A lower bound from overlapping impurity models for a C₂₁H₁₇ cation with three hexagons in the Hubbard model

The neutral parent is C₂₁H₁₇, with the SMILES [CH](C(=Cc1ccccc1)c1ccccc1)c1ccccc1. Its 21 carbons, numbered in that order, have one π orbital each, and the 23 bonds are 1–2–…–9, 10–11–12–13–14–15, 16–17–18–19–20–21, 1–16, 2–10, 4–9, 10–15 and 16–21. The Hamiltonian is H = −t Σ hᵢⱼ + U Σ nᵢ↑nᵢ↓, where hᵢⱼ = Σσ (c†ᵢσ cⱼσ + h.c.) hops along a bond. Here t = 1 and U = 2, so energies are in units of t.

We bound E₀, the lowest energy of this finite lattice model with 20 π electrons, by writing H as small impurity models plus free electrons.

Bounds are rounded outwards (lower ones down, upper ones up). Gaps and their percentages come from the printed numbers.

The Hückel levels are ±2.322, ±2.101, ±2.055, ±1.641, ±1.259, ±1.132, ±1 (three times), ±0.638 and 0, so 20 free electrons close a shell below a gap of 0.638. The best determinant found gives −18.723 and a matrix-product state of bond dimension 320 gives E₀ ≤ −20.060. The difference, 1.337, serves as the correlation energy.

Let P be the spin-summed density matrix of free electrons at a temperature τ. For τ = 0.5, the best of seven tried for single atoms, the chemical potential is −0.15 and the occupations, each rounded from its full value, are 1.97, 1.96 (×2), 1.90, 1.80, 1.75, 1.69 (×3), 1.45, 0.85, 0.34, 0.18 (×3), 0.14, 0.11, 0.05, 0.02 (×2) and 0.01. In P, atom i is tied to just one other orbital, its bath fᵢ ∝ Σ Pᵢⱼcⱼ over j ≠ i. Since 2n↑n↓ = (n − 1)² + (n − 1), we take from H, for each atom, the two-orbital piece (nᵢ − 1)² − vΣσ(c†ᵢσfᵢσ + h.c.) + a(nᵢ − 1) + b(Σσ f†ᵢσfᵢσ − 1), with fᵢ normalized. What remains has no interaction, and the lowest energies of all the parts add up to a lower bound, although the fᵢ overlap. A piece's lowest energy is taken over all electron numbers. Below, fᵢ is row i of 100P, rounded and without its smallest entries, for the first of the equivalent atoms; v, a and b are tuned; and the slack is the piece's mean in the symmetry-averaged trial state less its bound.

atoms | fᵢ ∝ | v | a | b | energy ≥ | slack
1, 3 | 51c₂ + 50c₁₆ − 7c₄ − 7c₁₁ − 7c₁₅ − 6c₁₈ − 6c₂₀ + 3c₃ + 3c₁₃ + 3c₁₇ + 3c₂₁ | 0.4 | 0.59 | 0.27 | −0.4604 | 0.081
2 | 51c₁ + 51c₃ + 43c₁₀ − 7c₅ − 7c₉ − 7c₁₇ − 7c₂₁ − 5c₁₂ − 5c₁₄ + 3c₇ + 3c₁₉ | 0.5 | 0.61 | 0.38 | −0.6272 | 0.068
4, 16 | 51c₅ + 51c₉ + 50c₃ − 15c₇ − 7c₁ − 5c₁₀ | 0.58 | 0.54 | 0.46 | −0.7643 | 0.057
5, 9, 17, 21 | 58c₆ + 51c₄ − 17c₈ − 7c₂ + 3c₃ | 0.45 | 0.45 | 0.34 | −0.5317 | 0.061
6, 8, 18, 20 | 58c₅ + 57c₇ − 17c₉ − 6c₃ | 0.64 | 0.36 | 0.26 | −0.8759 | 0.037
7, 19 | 57c₆ + 57c₈ − 15c₄ + 3c₂ | 0.46 | 0.47 | 0.35 | −0.5496 | 0.057
10 | 52c₁₁ + 52c₁₅ + 43c₂ − 16c₁₃ − 5c₄ − 5c₁₆ | 0.52 | 0.52 | 0.42 | −0.6577 | 0.068
11, 15 | 58c₁₂ + 52c₁₀ − 17c₁₄ − 7c₁ − 7c₃ | 0.47 | 0.47 | 0.37 | −0.5707 | 0.057
12, 14 | 58c₁₁ + 57c₁₃ − 17c₁₅ − 5c₂ | 0.62 | 0.34 | 0.23 | −0.8391 | 0.039
13 | 57c₁₂ + 57c₁₄ − 16c₁₀ + 3c₁ + 3c₃ | 0.46 | 0.5 | 0.36 | −0.5597 | 0.065

The 21 pieces add up to at least −13.8432. H's one-body matrix less theirs has eigenvalues e = −2.1904, −1.8265, −1.7589, −1.3266, −1.0062, −0.9108, −0.6634 (three times), −0.6621, −0.6604 (twice), −0.6581 (twice), −0.6558, −0.6553, −0.5740, −0.4195, −0.1069, −0.0761 and 0.1863, and the remainder is Σ e(n − 1) over those orbitals, plus (U/2)(20 − 21) = −1. With 20 electrons Σ e(n − 1) is at least −6.734, so E₀ ≥ −1 − 6.734 − 13.8432 = −21.5772. The 21 pieces' slacks add up to 1.175, which is 77% of the 1.5172 between this and the upper bound. The pieces take so much hopping that the gap at the Fermi level shrinks from 0.638 to almost nothing in the remainder.

With P unrounded, τ sets how far the baths reach. A piece can also be a bond with its baths (orthogonalized to it and each other), any one-body terms and tuned shares of U. Each bound is found and verified in about 0.3 s for atoms and 1.2 s for bonds, and gaps are shares of the correlation energy.

τ | neighbours' share of Σ Pᵢⱼ², i ≠ j | E₀ ≥ from 21 atoms | gap | E₀ ≥ from 23 bonds | gap
0.1 | 86% | −22.076 | 151% | −20.776 | 54%
0.2 | 89% | −21.902 | 138% | −20.780 | 54%
0.3 | 91% | −21.768 | 128% | −20.774 | 53%
0.5 | 95% | −21.613 | 116% | −20.728 | 50%
0.7 | 98% | −21.684 | 121% | −20.729 | 50%
1 | 99% | −21.933 | 140% | −20.804 | 56%
2 | 99.9% | −22.353 | 172% | −21.001 | 70%

At τ = 0.5, the 29 connected triples with their baths (up to six orbitals, 54 s) give E₀ ≥ −20.327, a gap of 20%. Without baths, the bounds and gaps are −28.299 (616%) for atoms, −25.978 (443%) for bonds, −22.847 (208%) for triples and −21.389 (99%) for connected sets of four. At best, −20.327 ≤ E₀ ≤ −20.060. At other U, the best of those temperatures give:

U | best determinant | E₀ ≤ | τ | E₀ ≥ from atoms | gap | τ | E₀ ≥ from bonds | gap
0.5 | −25.900 | −25.980 | 0.1 | −26.137 | 196% | 0.1 | −26.032 | 65%
1 | −23.506 | −23.836 | 0.3 | −24.396 | 170% | 0.1 | −24.015 | 54%
4 | −11.567 | −14.526 | 1 | −17.835 | 112% | 1 | −15.852 | 45%
8 | −6.686 | −9.219 | 2 | −13.781 | 180% | 2 | −11.436 | 88%